Bounds from concavity in the periodic Anderson model on a chain with triangles and two sites per cell at n = 5/4

Spin-½ electrons move on an infinite one-dimensional lattice with sites A and B in each cell. Each site i also has a second orbital, labelled i′. Each cell's bonds, with the far end's cell offset in brackets, are of three types:
  α: A–B
  β: A–B(1), B–A(1)
  γ: B–B(1)
Coordination numbers are 3 for A, and 5 for B.

  H = −Σ_bonds t T_ij + Σ_sites [U₂ d_i′ + ε′ n_i′ − v T_ii′],

with T_ij = Σ_σ (c†_iσ c_jσ + h.c.), n_i = n_i↑ + n_i↓ and d_i = n_i↑ n_i↓. Here t = 1, U₂ = 4, ε′ = −2 and v = 0.5. There are n = 5/4 electrons per site, or 5/2 per cell, and e is the ground-state energy per site. What do energy bounds at other values of v prove about w = ⟨∂H/∂v⟩ per site, in any ground state at v = 0.5?

Bounds on e and w are rounded outwards (lower ones down, upper ones up), and a tiny safety margin can shift even round values. Gaps come from the printed numbers.

Here w = −0.5⟨T_ii′ on A⟩ − 0.5⟨T_ii′ on B⟩, averaged over equivalent terms. The ground state at v = 0.5 is a trial state at any other v, so e(v) ≤ e(0.5) + (v − 0.5)w. A lower bound at a larger v therefore limits w from below, and one at a smaller v from above.

Lower bounds come from Anderson's argument. In a symmetry-averaged state equivalent terms have equal means, so one cell of H − μ Σ (n_i + n_i′) has the same mean as any cluster operator h with the same total coefficient for each type of term. That mean is at least the lowest level of h over all particle numbers. The coefficients are optimized on the sites A0 B0 B1, and then on B0 A1 B1 B2, there with T_ij and S_i·S_j allowed on further pairs (S_i the spin at i), in 5 s a point. Sites are named by position, so B1 is site B of cell 1. Upper bounds are from matrix-product states of bond dimension up to 56. The gap between the two is given relative to the energy that the upper bound gains over uncorrelated sites, filled at random so as to minimize just the on-site terms.

At v = 0.5, with sites numbered from 1 as listed, the coefficients on three sites, at μ = −2.03, round to
  h = −0.5 T_11′ − 0.16 T_22′ − 0.34 T_33′ − T_12 − 2 T_13 − T_23 + 4 d_1′ + 0.79 d_2′ + 3.21 d_3′ + 0.03 n_1′ + 0.02 n_2′ + 0.01 n_3′ + 2.03 n_1 + 0.55 n_2 + 1.48 n_3.
With 0, 1, 2, … electrons the lowest levels are about 0.00, −1.41, −2.821, −2.824, −2.823, −2.72, −1.93, −0.36, 1.32, 4.41, 7.88, 11.91, 16.24. The proved minimum gives e ≥ [−2.8239 − 2.03 × 2.5]/2 ≥ −3.950. A separate certificate, not shown, has less rounded coefficients, and its own minimum over all particle numbers gives −3.949.

At v = 1, the coefficients on three sites, at μ = −2.13, round to
  h = −T_11′ − 0.32 T_22′ − 0.68 T_33′ − T_12 − 2 T_13 − T_23 + 4 d_1′ + 0.64 d_2′ + 3.36 d_3′ + 0.13 n_1′ + 0.08 n_2′ + 0.05 n_3′ + 2.13 n_1 + 0.57 n_2 + 1.56 n_3.
The levels are about 0.00, −1.56, −3.106, −3.118, −3.116, −2.85, −2.11, −0.59, 1.23, 4.14, 7.69, 12.18, 17.04. The proved minimum gives e ≥ [−3.1185 − 2.13 × 2.5]/2 ≥ −4.222. A separate certificate with less rounded coefficients gives −4.221.

The table's other lower bounds, including all those on 4 sites, come from separate certificates that are not shown. Unless stated otherwise, what follows uses the better lower bound in each row.
v | lower bound, 3 sites | lower bound, 4 sites | upper bound | uncorrelated sites | gap
0 | −3.846 | −3.501 | – | – | –
0.125 | −3.852 | −3.507 | – | – | –
0.25 | −3.873 | −3.527 | −3.085 | −2.053 | 43%
0.375 | −3.905 | −3.561 | – | – | –
0.5 | −3.949 | −3.606 | −3.181 | −2.192 | 43%
0.75 | −4.068 | −3.730 | – | – | –
1 | −4.221 | −3.892 | −3.499 | −2.620 | 45%
1.5 | −4.602 | −4.302 | – | – | –
2 | −5.055 | −4.791 | – | – | –

The chords from v = 0.5 are:
  to 0: w ≤ (−3.181 + 3.501)/0.5 ≤ 0.640
  to 0.125: w ≤ (−3.181 + 3.507)/0.375 ≤ 0.870
  to 0.25: w ≤ (−3.181 + 3.527)/0.25 ≤ 1.384
  to 0.375: w ≤ (−3.181 + 3.561)/0.125 ≤ 3.040
  to 0.75: w ≥ (−3.730 + 3.181)/0.25 ≥ −2.196
  to 1: w ≥ (−3.892 + 3.181)/0.5 ≥ −1.422
  to 1.5: w ≥ (−4.302 + 3.181) ≥ −1.121
  to 2: w ≥ (−4.791 + 3.181)/1.5 ≥ −1.074
So −1.074 ≤ w ≤ 0.640, from v = 2 and 0. The trial state has −0.477 (uncertified). With three sites the range is −1.250 to 1.330. The short chord to 0.75 is not the best, and over so small a step the gap 0.425 amounts to 1.7 in w.

At v = 0.25 the best chords go to 1.5 and 0: w ≥ (−4.302 + 3.085)/1.25 ≥ −0.974 and w ≤ (−3.085 + 3.501)/0.25 ≤ 1.664, against −0.290 in the trial state.
At v = 1 the best chords go to 2 and 0: w ≥ (−4.791 + 3.499) ≥ −1.292 and w ≤ (−3.499 + 3.501) ≤ 0.002, against −0.772 in the trial state.
These two ranges overlap, so they do not prove that w changes at all. Concavity also fills in the table: e(0.625) is at least the average of −3.606 and −3.730, so at least −3.668, and at most −3.181 + 0.125 × (0.640) ≤ −3.101.